Certified correlations of a spin-(1, ½, ½) Heisenberg strip with three sites, two triangles and two pentagons per cell

Each cell n ∈ ℤ has spins aₙ, bₙ and cₙ of lengths 1, ½ and ½ (ħ = 1), and

H = Σₙ [aₙ·bₙ + aₙ·aₙ₊₁ + aₙ·bₙ₊₁ + bₙ·aₙ₊₁ + bₙ·cₙ + cₙ·cₙ₊₁].

Bound the mean of O = aₙ·aₙ₊₁, averaged over n, in every ground state, and then other correlations.

Bounds, including those on probabilities, are rounded outwards (lower ones down, upper ones up). Widths and probabilities come from the printed bounds.

The spectrum of O runs from −2 to 1. A matrix-product state of bond dimension χ = 48 has energy at most U = −2.7564 per cell. A ground state of H is a trial state for H + tΣₙO, so if that operator's energy is at least L(t), then t⟨O⟩ ≥ L(t) − U.

For t = 2, that operator is the sum of the translates of

K = −0.5 a₁·b₁ + 1.5 a₂·b₂ + 1.75 a₁·a₂ + 1.25 a₂·a₃ + a₁·b₂ + 0.75 b₁·a₂ + 0.25 b₂·a₃ + 0.5 b₁·c₁ + 0.5 b₂·c₂ + c₁·c₂.

The lowest sectors of K begin at −5.262 for total spin 0, −6.12004 for 1 and −5.988 for 2. So ⟨O⟩ ≥ (−6.121 + 2.7564)/2 ≥ −1.683.

For t = −0.5, take

K = a₂·b₂ + 0.25 a₁·a₂ + 0.25 a₂·a₃ + a₁·b₂ + b₂·a₃ + 0.25 b₁·c₁ + 0.75 b₂·c₂ + c₁·c₂.

The lowest sectors of K begin at −2.541 for total spin 0, −2.5804 for 1 and −2.5802 for 2. So ⟨O⟩ ≤ (−2.581 + 2.7564)/(−0.5) ≤ −0.350.

Averaged over translations, any state's density matrix on the consecutive sites c₁, a₂, b₂, c₂, a₃, b₃, c₃, a₄, b₄ (written c₁…b₄) has equal marginals on its first and last six spins. Minimizing the energy over all such matrices, at round values of t picked with hindsight from the optimization below, gives:

t | L(t) | ⟨O⟩
−1 | −2.545 | ≤ −0.211
−0.5 | −2.340 | ≤ −0.832
−0.2 | −2.6785 | ≤ −0.389
1 | −4.241 | ≥ −1.485
2 | −5.642 | ≥ −1.443
5 | −10.014 | ≥ −1.452

With t optimized for each side, and shown rounded, the interval closes as follows. Each row rests on separate certificates, which are not printed. At infinite t, H drops out, which leaves a bound on O alone, such as an end of its spectrum. Widths are fractions of the operator's spectral range.

best cluster tried of each length, by L(0) | L(0) | best t (lower, upper) | ⟨O⟩ | width | time
a₁…c₂ | −3.817 | ∞, −0.734 | −2 to 0.169 | 72% | 0.2 s
a₁…a₃ | −3.239 | 17.6, −0.608 | −1.492 to −0.504 | 33% | 0.2 s
c₁…a₄ | −3.027 | 11, −0.596 | −1.481 to −0.852 | 21% | 0.4 s
c₁…b₄ | −2.922 | 2.52, −0.5967 | −1.441 to −0.865 | 19% | 1 s

Without any U, c₁…b₄ allows −1.501 to 1; with U = −1.99999 (χ = 1), −1.501 to 0.330; with U = −2.377 (χ = 2), −1.500 to −0.247; with U = −2.594 (χ = 4), −1.484 to −0.595; with U = −2.71 (χ = 8), −1.457 to −0.787.

The same method bounds other means. The last two columns, from the density matrix that gives L(0) and from the trial state, are uncertified.

operator | spectral range | proved on c₁…b₄ | width | at L(0) | trial state
aₙ·bₙ | 1.5 | −0.037 to 0.5 | 36% | 0.398 | 0.404
aₙ·aₙ₊₁ | 3 | −1.441 to −0.865 | 19% | −1.239 | −1.193
aₙ·bₙ₊₁ | 1.5 | −0.920 to −0.320 | 40% | −0.674 | −0.622
bₙ·aₙ₊₁ | 1.5 | −0.917 to −0.303 | 41% | −0.661 | −0.623
bₙ·cₙ | 1 | −0.604 to −0.002 | 60% | −0.333 | −0.354
cₙ·cₙ₊₁ | 1 | −0.500 to −0.187 | 31% | −0.411 | −0.368
cₙ·aₙ₊₁ | 1.5 | −0.109 to 0.499 | 41% | 0.336 | 0.365
aₙ·cₙ | 1.5 | −0.667 to 0.109 | 52% | −0.334 | −0.348
cₙ·bₙ₊₁ | 1 | −0.049 to 0.246 | 30% | 0.167 | 0.175

These averages over n have consequences. The spins aₙ and bₙ add up to ½ with mean probability 0.0 to 35.8%. The spins aₙ and bₙ₊₁ add up to ½ with mean probability 54.6 to 94.7%. The spins bₙ and aₙ₊₁ add up to ½ with mean probability 53.5 to 94.5%. The signs of ⟨aₙ·bₙ⟩, ⟨cₙ·aₙ₊₁⟩, ⟨aₙ·cₙ⟩ and ⟨cₙ·bₙ₊₁⟩ stay open.